Kambe's coupling scheme for a Heisenberg magnet on a graph of seven sites and 15 bonds

Site i has spin sᵢ and spin vector Sᵢ (ħ = 1). Find the lowest eigenvalue E₀, and the fields h at which the magnetization jumps when −hΣᵢ Sᵢᶻ is added, for
  (a) H = 3S₁·S₃ + 3S₁·S₄ + 3S₁·S₅ + 3S₁·S₆ + 3S₁·S₇ + 3S₂·S₃ + 3S₂·S₄ + 3S₂·S₅ + 3S₂·S₆ + 3S₂·S₇ + S₃·S₄ + 6S₃·S₅ + 6S₃·S₆ + 6S₄·S₅ + 6S₄·S₆, with all spins 1/2
  (b) H = 2S₁·S₃ + 2S₁·S₄ + 2S₁·S₅ + 2S₁·S₆ + 2S₁·S₇ + 2S₂·S₃ + 2S₂·S₄ + 2S₂·S₅ + 2S₂·S₆ + 2S₂·S₇ + S₃·S₄ + 4S₃·S₅ + 4S₃·S₆ + 4S₄·S₅ + 4S₄·S₆, with all spins 1/2
  (c) H = S₁·S₃ + S₁·S₄ + S₁·S₅ + S₁·S₆ + S₁·S₇ + S₂·S₃ + S₂·S₄ + S₂·S₅ + S₂·S₆ + S₂·S₇ + 2S₃·S₄ + 3S₃·S₅ + 3S₃·S₆ + 3S₄·S₅ + 3S₄·S₆, with spin 1 on sites 1, 2, 3, 4, 5 and 6; 1/2 on site 7

(a) Let A = S₁ + S₂, B = S₃ + S₄, C = S₅ + S₆, D = B + C, F = D + S₇, S = A + F. Then
  H = S₃·S₄ + 6B·C + 3A·F = −(3/2)A² − (5/2)B² − 3C² + 3D² − (3/2)F² + (3/2)S² − 3/4.
These squares commute, a group of spin p has the square p(p + 1), and only the triangle rule ties their spins. For each spin of each group, keep the least sum of the terms within it, with the spins of its two parts that reach it:
  For A, spin 0 gives 0; 1 gives −3
  For B, spin 0 gives 0; 1 gives −5
  For C, spin 0 gives 0; 1 gives −6
  For D, spin 0 from (1, 1) gives −5 − 6 = −11; 1 from (1, 1) gives −5 − 6 + 6 = −5; 2 from (1, 1) gives −5 − 6 + 18 = 7
  For F, spin 1/2 from (0, 1/2) gives −11 − 9/8 = −97/8; 3/2 from (1, 1/2) gives −5 − 45/8 = −85/8; 5/2 from (2, 1/2) gives 7 − 105/8 = −49/8
  For S, spin 1/2 from (1, 1/2) gives −3 − 97/8 + 9/8 = −14; 3/2 from (1, 1/2) gives −3 − 97/8 + 45/8 = −19/2; 5/2 from (1, 3/2) gives −3 − 85/8 + 105/8 = −1/2; 7/2 from (1, 5/2) gives −3 − 49/8 + 189/8 = 29/2

So E₀ = −14 − 3/4 = −59/4, at total spin 1/2. Minimizing each square separately would give −107/4, 81% too low. The slopes of the lower convex hull of the last line are the fields: the magnetization jumps to 3/2 at h = 9/2, to 5/2 at h = 9 and to 7/2 at h = 15.

(b) With the same groups,
  H = S₃·S₄ + 4B·C + 2A·F = −A² − (3/2)B² − 2C² + 2D² − F² + S² − 3/4.
The least partial sums are
  For A, spin 0 gives 0; 1 gives −2
  For B, spin 0 gives 0; 1 gives −3
  For C, spin 0 gives 0; 1 gives −4
  For D, spin 0 from (1, 1) gives −3 − 4 = −7; 1 from (1, 1) gives −3 − 4 + 4 = −3; 2 from (1, 1) gives −3 − 4 + 12 = 5
  For F, spin 1/2 from (0, 1/2) gives −7 − 3/4 = −31/4; 3/2 from (1, 1/2) gives −3 − 15/4 = −27/4; 5/2 from (2, 1/2) gives 5 − 35/4 = −15/4
  For S, spin 1/2 from (1, 1/2) gives −2 − 31/4 + 3/4 = −9; 3/2 from (1, 1/2) gives −2 − 31/4 + 15/4 = −6; 5/2 from (1, 3/2) gives −2 − 27/4 + 35/4 = 0; 7/2 from (1, 5/2) gives −2 − 15/4 + 63/4 = 10

So E₀ = −9 − 3/4 = −39/4, at total spin 1/2. Minimizing each square separately would give −71/4, 82% too low. The magnetization jumps to 3/2 at h = 3, to 5/2 at h = 6 and to 7/2 at h = 10.

(c) With the same groups,
  H = 2S₃·S₄ + 3B·C + A·F = −(1/2)A² − (1/2)B² − (3/2)C² + (3/2)D² − (1/2)F² + (1/2)S² − 4.
The least partial sums are
  For A, spin 0 gives 0; 1 gives −1; 2 gives −3
  For B, spin 0 gives 0; 1 gives −1; 2 gives −3
  For C, spin 0 gives 0; 1 gives −3; 2 gives −9
  For D, spin 0 from (2, 2) gives −3 − 9 = −12; 1 from (2, 2) gives −3 − 9 + 3 = −9; 2 from (2, 2) gives −3 − 9 + 9 = −3; 3 from (2, 2) gives −3 − 9 + 18 = 6; 4 from (2, 2) gives −3 − 9 + 30 = 18
  For F, spin 1/2 from (0, 1/2) gives −12 − 3/8 = −99/8; 3/2 from (1, 1/2) gives −9 − 15/8 = −87/8; 5/2 from (2, 1/2) gives −3 − 35/8 = −59/8; 7/2 from (3, 1/2) gives 6 − 63/8 = −15/8; 9/2 from (4, 1/2) gives 18 − 99/8 = 45/8
  For S, spin 1/2 from (2, 3/2) gives −3 − 87/8 + 3/8 = −27/2; 3/2 from (2, 1/2) gives −3 − 99/8 + 15/8 = −27/2; 5/2 from (2, 1/2) gives −3 − 99/8 + 35/8 = −11; 7/2 from (2, 3/2) gives −3 − 87/8 + 63/8 = −6; 9/2 from (2, 5/2) gives −3 − 59/8 + 99/8 = 2; 11/2 from (2, 7/2) gives −3 − 15/8 + 143/8 = 13; 13/2 from (2, 9/2) gives −3 + 45/8 + 195/8 = 27

So E₀ = −27/2 − 4 = −35/2, at total spin 1/2 or 3/2. Minimizing each square separately would give −31, 77% too low. The magnetization jumps to 5/2 at h = 5/2, to 7/2 at h = 5, to 9/2 at h = 8, to 11/2 at h = 11 and to 13/2 at h = 14.